Classical Heisenberg spins on the triangular tube, with J₁, J₁′ and J₃

The infinite triangular tube has sites (0,0,0), (0,1,0), (0,0,1), repeated with period (1,0,0), with metric R² = x² + y² + yz + z². Each site has a classical unit vector S in three dimensions, and H = Σ J Sᵢ·Sⱼ, counting each pair once, with couplings labelled by symmetry class.

class | R² | example | pairs per site
1 | 1 | (0,0,0) to (0,1,0) | 1
1′ | 1 | (0,0,0) to (1,0,0) | 1
3 | 4 | (0,0,0) to (2,0,0) | 1

Bound the ground-state energy per site, E₀, for (J₁, J₁′, J₃) = (5, 4, 2), (−4, 2, 1), (12, 9, −4) and (3, 3, 1).

Upper bounds given as decimals are rounded up. Gaps come from the printed bounds.

The Luttinger–Tisza method relaxes |S| = 1 on every site to ⟨|S|²⟩ = 1 on average. The energy is then a quadratic form in Fourier modes, so E₀ ≥ min λ(k), where λ is the lowest eigenvalue of Λ = ½ Σ J e^(ik·r), summed over the separations r from one sublattice to another. Here k·r = ux, and the sublattices are those of (0,0,0), (0,0,1) and (0,1,0). The nonzero upper entries are
Λ₁₁ = Λ₂₂ = Λ₃₃ = J₁′ cos u + J₃ cos 2u
Λ₁₂ = Λ₁₃ = Λ₂₃ = (1/2)J₁

Symmetric points of the zone, with some exact eigenvalues, are:
k₁ = 0°: (2J₁′ + 2J₃ − J₁)/2 (×2), J₁ + J₁′ + J₃
k₂ = 180°: (2J₃ − J₁ − 2J₁′)/2 (×2), J₁ − J₁′ + J₃

For (5, 4, 2), in terms of each class's mean C = ⟨Sᵢ·Sⱼ⟩, the energy per site is E = 5C₁ + 4C₁′ + 2C₃ ≥ −11. A squared sum of the spins a, b, c, … of a cluster is never negative, and averaging it over the cluster's symmetry images constrains these means. Brackets give the classes of its pairs.
On the equilateral triangle a (0,0,0), b (0,1,0), c (0,0,1) [all pairs in class 1], ⟨|a + b + c|²⟩ = 3 + 6C₁, so L₁ = 1 + 2C₁ ≥ 0.
On the straight row a (0,0,0), b (1,0,0), c (2,0,0) [ab, bc in class 1′; ac in 3], L₂ = ⟨|a + b + c|²⟩ = 3 + 4C₁′ + 2C₃ ≥ 0. So E + 11/2 = (5/2)L₁ + L₂ ≥ 0.
In floating point, λ = 7/2, −9/2 at the symmetric points. The least found is −11/2, at k = 120°.
Coplanar spins at azimuth k·r + φ on the site at r (one φ for each sublattice), with k = 120°, φ = (0°, −120°, 120°), all at polar angle 90° (as whenever none is given), have C = (−1/2, −1/2, −1/2) and E = −11/2. So E₀ = −11/2. Relative to the size of the upper bound, the gaps were 100% (bonds) and 0 (squares). The lower bound used only ⟨|S|²⟩ = 1, so it holds for every mode. The uniform mode has eigenvalue 11, so at magnetization M, E ≥ −11/2 + (33/2)M², and a field h ≥ 33, which adds −hM, saturates the spins.

For (−4, 2, 1), E = −4C₁ + 2C₁′ + C₃ ≥ −7. Better, E + 11/2 = (1/2)L₂ + 4(1 − C₁) ≥ 0.
Here λ = −1, −5 at the symmetric points. The least found is −11/2, at k = 120°.
Coplanar spins with k = 120°, φ = (0°, 0°, 0°) have C = (1, −1/2, −1/2) and E = −11/2. So E₀ = −11/2. The gaps were 27% (bonds) and 0 (squares).

For (12, 9, −4), E = 12C₁ + 9C₁′ − 4C₃ ≥ −25. Better, E + 19 = 6L₁ + 9(1 + C₁′) + 4(1 − C₃) ≥ 0.
Here λ = −1, −19 at the symmetric points. The least found is −19, at k₂.
Coplanar spins with k = 180°, φ = (0°, 120°, −120°) have C = (−1/2, −1, 1) and E = −19. So E₀ = −19. The gaps were 32% (bonds) and 0 (squares).

For (3, 3, 1), E = 3C₁ + 3C₁′ + C₃ ≥ −7.
On the sites of L₂, L₃ = ⟨|2a + 3b + 2c|²⟩ = 17 + 24C₁′ + 8C₃ ≥ 0. So E + 29/8 = (3/2)L₁ + (1/8)L₃ ≥ 0.
Here λ = 5/2, −7/2 at the symmetric points. The least found is −29/8, at k = 138.6°.
Coplanar spins with k = 138.6°, φ = (0°, −120°, 120°) have C = (−1/2, −0.75011107, 0.12533323) and E ≤ −3.6249. So −29/8 ≤ E₀ ≤ −3.6249. The gaps were 93% (bonds) and 0.0028% (squares, at the level of rounding).